Quantum Max Cut on a graph with 7 vertices and 13 edges

On 7 qubits, hᵢⱼ = (1 − SWAPᵢⱼ)/2 projects on a singlet. Bound the top eigenvalue λ of Σ hᵢⱼ over the 13 edges 1–2, 1–4, 1–7, 2–3, 2–6, 3–4, 3–5, 3–7, 4–5, 4–6, 5–6, 5–7, 6–7.

Bounds are rounded outwards (lower ones down, upper ones up). Percentages come from the printed bounds, and the share of λ that the matching achieves is rounded down.

Any state's score bounds λ from below. A maximum cut, {1,3,5,6} | {2,4,7}, misses 3–5, 5–6, and scores 11/2 as a product state. Singlets on the matching 1–7, 2–6, 3–5 leave 1/4 on the other edges, and score 3 + 10/4 = 5.5.

From above, a star of d edges has Σh ≤ (d+1)/2, so the positive parts of 2⟨h⟩ − 1 form a fractional matching. Its dual, yᵢ + yⱼ ≥ 1 with y = 1/2 on every vertex, gives λ ≤ (13 + 3.5)/2 = 8.25.

Squares of Hermitian operators are nonnegative, and expand by h² = h and {hᵢⱼ, hᵢₖ} = (hᵢⱼ + hᵢₖ − hⱼₖ)/2. Images are under the 8 symmetries generated by (4 7) and (1 2)(3 4)(6 7).
  (2 − (h₁₂ + h₁₄ + h₁₇))² = 4 − 2(h₁₂ + h₁₄ + h₁₇) − 0.5(h₂₄ + h₂₇ + h₄₇), weight 9, 2 images
  (5 − 2(h₁₄ + h₃₄ + h₄₆) − 3h₄₅)² = 25 − 9(h₁₄ + h₃₄ + h₄₆) − 12h₄₅ − 2(h₁₃ + h₁₆ + h₃₆) − 3(h₁₅ + h₃₅ + h₅₆), weight 2, 4 images
The weighted sum is ≥ 0, with constant 2×9×4 + 4×2×25 = 272. Dropping non-edges, each coefficient of −h should reach 36:
  1–2: 2×9×2 = 36
  1–4, 1–7, 2–3, 2–6: 9×2 + 2×9 = 36
  3–4, 3–7, 4–6, 6–7: 2×2×9 = 36
  3–5, 4–5, 5–6, 5–7: 2×2×3 + 2×12 = 36
So λ ≤ 272/36 < 7.5556.

Diagonalization certifies 7.08433 ≤ λ ≤ 7.08434. Measured from the lower end, the stars are 16% off and these squares 6.7%. At level k of a hierarchy, a semidefinite program finds the best sum of squares of degree-k polynomials in Paulis or swaps:
  Pauli level 1 (7 moments): λ ≤ 10.3329, 46% off
  swap level 1 (30 moments): λ ≤ 7.1756, 1.3% off
  Pauli level 2 (30 moments): λ ≤ 7.1441, 0.84% off
  swap level 2 (50 moments, 0.1 s): λ ≤ 7.08434, <0.001% off

Uncertified ⟨h⟩ at swap level 1 (in brackets, the top eigenstate), for one edge of each symmetry class: 0.61 (0.60) on 1–2, 0.68 (0.67) on 1–4, 0.60 (0.65) on 3–4, 0.36 (0.30) on 3–5. The relaxation puts 7.661 on the 21 pairs within {1…7}, where a total spin ≥ 1/2 allows (7 − 1)(7 + 3)/8 = 7.5. That constraint alone gives 7.0864, closing 98% of the gap.

Total spin 7/2 scores 0. For each lower total spin S, the top eigenvalue, and its bound from swap level 1 with ⟨hS²⟩ = S(S+1)⟨h⟩ imposed:
  S = 5/2, irrep [6,1], dimension 7 − 1 = 6: x/2 ≈ 3.366, where x² − 10x + 22 = 0; bound 3.367
  S = 3/2, irrep [5,2], dimension 21 − 7 = 14: x/2 ≈ 5.727, where x⁴ − 32x³ + 370x² − 1818x + 3156 = 0; bound 5.730
  S = 1/2, irrep [4,3], dimension 35 − 21 = 14: x/2 ≈ 7.084, where x³ − 32x² + 330x − 1096 = 0; bound 7.087
Only S = 1/2 has a bound reaching λ.

By the printed squares alone, the matching achieves 5.5/7.5556 ≥ 72.7% of λ.